A strict-correlation bound on the ground state of four electrons hopping on 12 sites of a triangular lattice

A finite lattice model has four spin-polarized electrons, at most one per site. Along two unit vectors at 60°, the sites are A (2,0), B (3,0), C (4,0), D (2,1), E (3,1), F (4,1), G (0,2), H (1,2), J (2,2), K (3,2), L (2,3), M (3,3):

    A B C
     D E F
  G H J K
       L M

The Coulomb pair energy 60/r is rounded to w = 60, 35, 30, 23, 20, 17, 17 at squared distances r² = 1, 3, 4, 7, 9, 12, 13. An attraction −w to A (−90 on the site itself) gives the rounded site energies v = A −90, B −60, C −30, D −60, E −35, F −23, G −30, H −35, J −30, K −23, L −20, M −17. With n_i counting the particles on site i, the Hamiltonian is Ĥ = T + Σ v_i n_i + W, where W is the total repulsion and T hops with amplitude −t = −10 along the bonds AB, AD, BC, BD, BE, CE, CF, DE, DH, DJ, EF, EJ, EK, FK, GH, HJ, JK, JL, KL, KM, LM. E₀ is its lowest eigenvalue.

Bounds are rounded outwards (lower ones down, upper ones up). Gaps come from the printed numbers.

The pair energies are
   B  C  D  E  F  G  H  J  K  L  M
A 60 30 60 35 23 30 35 30 23 20 17
B    60 60 60 35 23 30 35 30 23 20
C       35 60 60 17 23 30 35 23 23
D          60 30 35 60 60 35 30 23
E             60 23 35 60 60 35 30
F                17 23 35 60 30 35
G                   60 30 20 23 17
H                      60 30 35 23
J                         60 60 35
K                            60 60
L                               60

Upper bounds. Without hopping, the best configuration (list of occupied sites) is ACGM, with repulsion 30 + 30 + 17 + 17 + 23 + 17 = 134 and site energy −167, so E₀ ≤ −33. A trial vector from diagonalizing 495 states gives E₀ ≤ −81.41, with ⟨n⟩ = A 0.95, B 0.23, C 0.41, D 0.08, E 0.19, F 0.14, G 0.75, H 0.22, J 0.08, K 0.19, L 0.30, M 0.45 (rounding makes them total 3.99). Gaps are relative to the 48.41 that hopping gains.

Lower bounds. For any potential u, Ĥ = (T + Σ (v_i + u_i) n_i) + (W − Σ u_i n_i). The first part describes free fermions, and is at least the sum of its lowest filled levels, which are rounded down here. The second is classical, and is at least its minimum over the 495 configurations.
1. Take u = 0. The filled levels sum to −99.24 − 75.31 − 58.74 − 52.02 = −285.31. The classical minimum is 134, at ACGM. So E₀ ≥ −151.31 (gap 144%).
2. Take u = −v, which leaves bare hopping. The filled levels sum to −41.22 − 22.63 − 18.31 − 9.39 = −91.55. The classical minimum is 134 − 167 = −33, at ACGM. So E₀ ≥ −124.55 (gap 89%).
3. Take the mean field of the trial occupations, Σ_{j≠i} w_ij ⟨n_j⟩, rounded and shifted: u = (7, 67, 25, 87, 66, 41, 0, 57, 67, 53, 31, 9). The filled levels sum to −85.29 − 32.03 − 22.30 − 15.96 = −155.58. The classical minimum is 176 − 196 = −20, at BFHL. So E₀ ≥ −175.58 (gap 195%).
4. Maximize over u, which is Kohn–Sham theory with the strictly correlated functional, and round: u = (38, 45, 13, 55, 36, 12, 4, 26, 37, 25, 14, 0). The filled levels sum to −59.07 − 42.15 − 31.96 − 29.62 = −162.80. The classical minimum is 186 − 112 = 74, at ABGK (tied with 11 others). So E₀ ≥ −88.80 (gap 15%).

Before u is rounded, mixtures of the free ground states and of the classical minima share one density, A 0.92, B 0.24, C 0.37, D 0.14, E 0.21, F 0.18, G 0.67, H 0.25, J 0.12, K 0.22, L 0.26, M 0.42 (uncertified). The determinant of the filled levels is itself a trial state, with energy at most −78.6. The gap of 7.39 has two sources: the trial vector lies 1.70 above step 4's sum of levels and 5.69 above its classical minimum. Eight of the vector's likeliest configurations are
configuration | repulsion W | Σu | W − Σu above its minimum | probability
ACGM | 30 + 30 + 17 + 17 + 23 + 17 = 134 | 55 | 5 | 0.105
ACGL | 30 + 30 + 20 + 17 + 23 + 23 = 143 | 69 | 0 | 0.084
AEGM | 35 + 30 + 17 + 23 + 30 + 17 = 152 | 78 | 0 | 0.070
ABGM | 60 + 30 + 17 + 23 + 20 + 17 = 167 | 87 | 6 | 0.062
ACGK | 30 + 30 + 23 + 17 + 35 + 20 = 155 | 80 | 1 | 0.058
AEGL | 35 + 30 + 20 + 23 + 35 + 23 = 166 | 92 | 0 | 0.044
ABGL | 60 + 30 + 20 + 23 + 23 + 23 = 179 | 101 | 4 | 0.043
ACHM | 30 + 35 + 17 + 23 + 23 + 23 = 151 | 77 | 0 | 0.042

Changing the hopping, with u optimized anew and each gap relative to that hopping's gain:
t | E₀ ≥, with u = 0 | E₀ ≥, best u | E₀ ≤ | gap
1 | −111.8 | −33.988 | −33.883 | 12%
3 | −116.7 | −41.30 | −40.06 | 18%
10 | −151.4 | −88.80 | −81.41 | 15%
30 | −309.5 | −256.99 | −241.38 | 7.5%
100 | −940.3 | −886.71 | −867.26 | 2.3%